A quantum dot of 15 unit cubes in two layers

Layer 1:
A B ·
C D E
F G H

Layer 2:
I J ·
K L M
N O ·

Layers are stacked along z, with x to the right and y up the page. Bound the lowest eigenvalue λ of the continuum −∇² in the union of A to O, with ψ = 0 on its surface. Where is the coarse lower bound's slack?

Bounds are rounded outwards (lower ones down, upper ones up). Gaps come from the printed bounds.

Enlarging the dot lowers λ, so the enclosing 3×3×2 box gives λ ≥ π²(1/9 + 1/9 + 1/4) ≥ 4.660. The ball of the same volume 15, with a radius just under 1.5300, lies lower too (Faber–Krahn), so λ ≥ π²/1.5300² ≥ 4.216. Along a wall-to-wall chord of length ℓ, the kinetic energy is at least π²/ℓ² per unit probability. Summed over the axis-parallel chords through a point, 1/ℓ² is 1/9 + 1/9 + 1/4 = 17/36 in C, D, F, G, K and L; 1/9 + 1/4 + 1/4 = 11/18 in A, B, E, I, J, N and O; 1/9 + 1/4 + 1 = 49/36 in H and M. So λ ≥ 17π²/36 ≥ 4.660.

A plane section, which costs at least its own lowest level (certified separately), can replace two of the chords. Each cube then pays for its section and for the chord normal to it.

normal | sections and their lower bounds | a cheapest cube | λ ≥
x | ACFIKN, BDGJLO 3.56; EHM 9.58 | C: 3.56 + π²/9 | 4.65
y | CDEKLM 3.56; FGHNO 4.69; ABIJ 4.93 | C: 3.56 + π²/9 | 4.65
z | ABCDEFGH 2.72; IJKLMNO 3.26 | A: 2.72 + π²/4 | 5.18

The inscribed 2×3×2 box ABCDFGIJKLNO gives λ ≤ 11π²/18 ≤ 6.032. A better trial state mixes the normalized ground states of three boxes, each extended by zero: u₁ on ABCDFGIJKLNO (2×3×2, level 6.032), u₂ on CDEFGH (3×2×1, level 13.44) and u₃ on CDEKLM (3×1×2, level 13.44). Where they overlap, (∫uᵢuⱼ, ∫∇uᵢ·∇uⱼ) is (0.394, 1.84) for u₁u₂; (0.580, 2.71) for u₁u₃; (0.360, 2.18) for u₂u₃. These are rounded to the safe side, and ψ = 20u₁ + u₂ + 2u₃ has ∫ψ² ≥ 468.6 and ∫|∇ψ|² ≤ 2779.12, so λ ≤ 5.931.

Hersch's method gives each shared face its own number p, and adds p∫ψ² over that face to the energy on one side and −p∫ψ² on the other, which changes nothing in total. Each cube then separates into intervals with these Robin coefficients at their ends (∞ at walls), and λ is at least the lowest cube's level. The table gives each interval's two coefficients and its ground state, with rounded constants and coordinates measured within the cube, and adds up the exact levels, each rounded down.

cube | x ends: ground state | y | z | level ≥
A | (∞, −0.28): sin(1.37x) | (−0.6, ∞): sin(1.05(1−y)) | (∞, 0.01): sin(1.58z) | 1.87 + 1.10 + 2.48 = 5.45
B | (0.28, ∞): sin(1.73(1−x)) | (−1, ∞): (1−y) | (∞, 0.01): sin(1.58z) | 2.99 + 2.48 = 5.47
C | (∞, −0.24): sin(1.40x) | (0.57, 0.6): cos(1.03y − 0.50) | (∞, −0.01): sin(1.56z) | 1.96 + 1.06 + 2.44 = 5.46
D | (0.24, 1.79): sin(1.19(1−x) + 0.58) | (0.66, 1): cos(1.20y − 0.50) | (∞, 0.08): sin(1.62z) | 1.40 + 1.43 + 2.62 = 5.45
E | (−1.79, ∞): sinh(1.67(1−x)) | (1.42, ∞): sin(2.15(1−y)) | (∞, 0.65): sin(1.90z) | −2.78 + 4.63 + 3.61 = 5.46
F | (∞, −0.27): sin(1.38x) | (∞, −0.57): sin(1.09y) | (∞, −0.04): sin(1.54z) | 1.89 + 1.18 + 2.38 = 5.45
G | (0.27, 1.85): sin(1.21(1−x) + 0.58) | (∞, −0.66): sin(0.976y) | (∞, 0.31): sin(1.75z) | 1.46 + 0.95 + 3.05 = 5.46
H | (−1.85, ∞): sinh(1.74(1−x)) | (∞, −1.42): sinh(1.17y) | (∞, ∞): sin(πz) | −3.03 − 1.38 + 9.86 = 5.45
I | (∞, −0.27): sin(1.38x) | (−0.59, ∞): sin(1.06(1−y)) | (−0.01, ∞): sin(1.56(1−z)) | 1.89 + 1.13 + 2.44 = 5.46
J | (0.27, ∞): sin(1.73(1−x)) | (−0.98, ∞): sin(0.244(1−y)) | (−0.01, ∞): sin(1.56(1−z)) | 2.97 + 0.05 + 2.44 = 5.46
K | (∞, −0.24): sin(1.40x) | (0.53, 0.59): cos(1.01y − 0.48) | (0.01, ∞): sin(1.58(1−z)) | 1.96 + 1.02 + 2.48 = 5.46
L | (0.24, 2.36): sin(1.27(1−x) + 0.49) | (0.83, 0.98): cos(1.25y − 0.59) | (−0.08, ∞): sin(1.52(1−z)) | 1.60 + 1.56 + 2.30 = 5.46
M | (−2.36, ∞): sinh(2.31(1−x)) | (∞, ∞): sin(πy) | (−0.65, ∞): sin(0.990(1−z)) | −5.36 + 9.86 + 0.97 = 5.47
N | (∞, −0.38): sin(1.28x) | (∞, −0.53): sin(1.13y) | (0.04, ∞): sin(1.60(1−z)) | 1.64 + 1.28 + 2.54 = 5.46
O | (0.38, ∞): sin(1.78(1−x)) | (∞, −0.83): sin(0.702y) | (−0.31, ∞): sin(1.34(1−z)) | 3.17 + 0.49 + 1.80 = 5.46

Hence λ ≥ 5.45, set by A, D, F and H, which beats the planes' 5.18. Subdividing tightens this. Each row below uses the optimal p on its grid for the lower bound, and Rayleigh–Ritz with piecewise triquadratic functions for the upper one. Graded parts grow as 1:3:5 from both ends.

parts per side | numbers p | functions | lower | upper | gap/upper | time
1 | 25 | 55 | 5.47 | 5.71 | 4.2% | 10 ms
2 equal | 280 | 671 | 5.52 | 5.66 | 2.5% | 40 ms
4 equal | 2560 | 6463 | 5.577 | 5.642 | 1.2% | 0.8 s
4 graded | 2560 | 6463 | 5.594 | 5.637 | 0.76% | 0.8 s
6 graded | 9000 | 23135 | 5.612 | 5.635 | 0.41% | 7.5 s

With undivided cubes, the best p makes all 15 levels equal, and their Lagrange multipliers act as probabilities. On the best trial state the 15 inequalities have a total slack of 5.635 − 5.47 ≈ 0.17. The shares, uncertified, are:

cube | multiplier | trial probability | slack
D | 20.0% | 19.1% | 26.0%
L | 18.7% | 17.9% | 31.0%
C | 11.1% | 12.6% | 0.2%
K | 11.2% | 12.4% | 0.2%
G | 6.7% | 6.2% | 14.6%
O | 5.2% | 5.1% | 5.1%
B | 4.4% | 4.5% | 2.8%
J | 4.4% | 4.4% | 2.6%
F | 3.7% | 4.1% | 0.1%
N | 3.8% | 4.0% | 0.6%
A, I (each) | 3.6% | 3.8% | 0.2%
E | 1.9% | 1.1% | 9.0%
M | 1.1% | 0.7% | 3.9%
H | 0.6% | 0.3% | 3.4%
sum as rounded | 100.0% | 100.0% | 99.9%